Is there a bond in the 11lσ state of CH⁶⁺?

An electron in ℝ³ has H = −½Δ − 6/r_A − 1/r_B in atomic units, with A and B fixed R apart. In ξ = (r_A+r_B)/R and η = (r_B−r_A)/R, the level that becomes 11l in the united atom, 11lσ, has axial angular momentum m = 0, 2 nodes in ξ and 8 nodes in η. With its energy E(R), does W = E + 6/R have a well, or dip under its limit at infinite R?

Bounds are rounded outwards (lower ones down, upper ones up), with distances after "good to" rounded up. The percentage and the limit on t come from the printed numbers, and are rounded down.

The levels 3sσ, 4pσ, … differ only in η nodes and never cross. At large R the first 8 go to A's n = 3 to 10, so 11lσ ends at −18/121 on A, with n = 11 and parabolic numbers n₁ = 2, n₂ = 8. There W ≈ −18/121 + 5/R − 33/(2R²) − 484/(3R³) (uncertified), which repels at long range through the charges 1 and 5 of the fragments.

With E = −2p²/R², 2r_Ar_B(H−E) is the sum of X = −∂(ξ²−1)∂ + p²(ξ²−1) − 7Rξ on ξ > 1 and Y = −∂(1−η²)∂ + p²(1−η²) − 5Rη on |η| < 1. X's third eigenvalue α and Y's ninth β grow with p and cancel at the level, so 11lσ lies above a trial energy exactly when α + β > 0 there. On Laguerre and Legendre series, X and Y are diagonal plus a sum of squares. Dropping the squares beyond a cut gives exact floors under α and β, and zeroing the coefficients beyond it gives ceilings. At R = 23, cuts at N Laguerre and L Legendre terms give:
N | L | W ≥ | W ≤ | above −18/121?
4 | 10 | −0.118 | 0.107 | yes
4 | 12 | −0.075 | 0.065 | yes
5 | 14 | −0.002 | 0.035 | yes
6 | 16 | 0.018 | 0.026 | yes
6 | 18 | 0.022 | 0.024 | yes

By the virial theorem the product RE falls as R grows, with slope −⟨−½Δ⟩. So a floor under E at R keeps W ≥ −18/121 inwards as far as (RE + 6)/(−18/121). From R = 150:
E(150) ≥ −0.157, so RW ≥ 150×(−0.157) + 6 = −17.55, good to 118.
E(118) ≥ −0.159, so RW ≥ 118×(−0.159) + 6 = −12.762, good to 86.
E(86) ≥ −0.163, so RW ≥ 86×(−0.163) + 6 = −8.018, good to 54.
E(54) ≥ −0.174, so RW ≥ 54×(−0.174) + 6 = −3.396, good to 23.
E(23) ≥ −0.238, so RW ≥ 23×(−0.238) + 6 = 0.526, which isn't negative.
These 5 steps (0.1 s) prove W ≥ −18/121 for all R ≤ 150. They exclude neither a well above −18/121 nor one beyond 150. The 5/R alone would allow steps of 5/(18/121) ≈ 33.6; the first is 32, and the shortest but the last 31.

At R = 23, E ≤ −0.2372 lies at least 0.0884 under −18/121, which is at least 33.8% of the repulsion 6/23. Multiplying both charges by t and dividing R by t multiplies E by t² and the repulsion by t³, so 11lσ would dip under its limit for t < 0.338.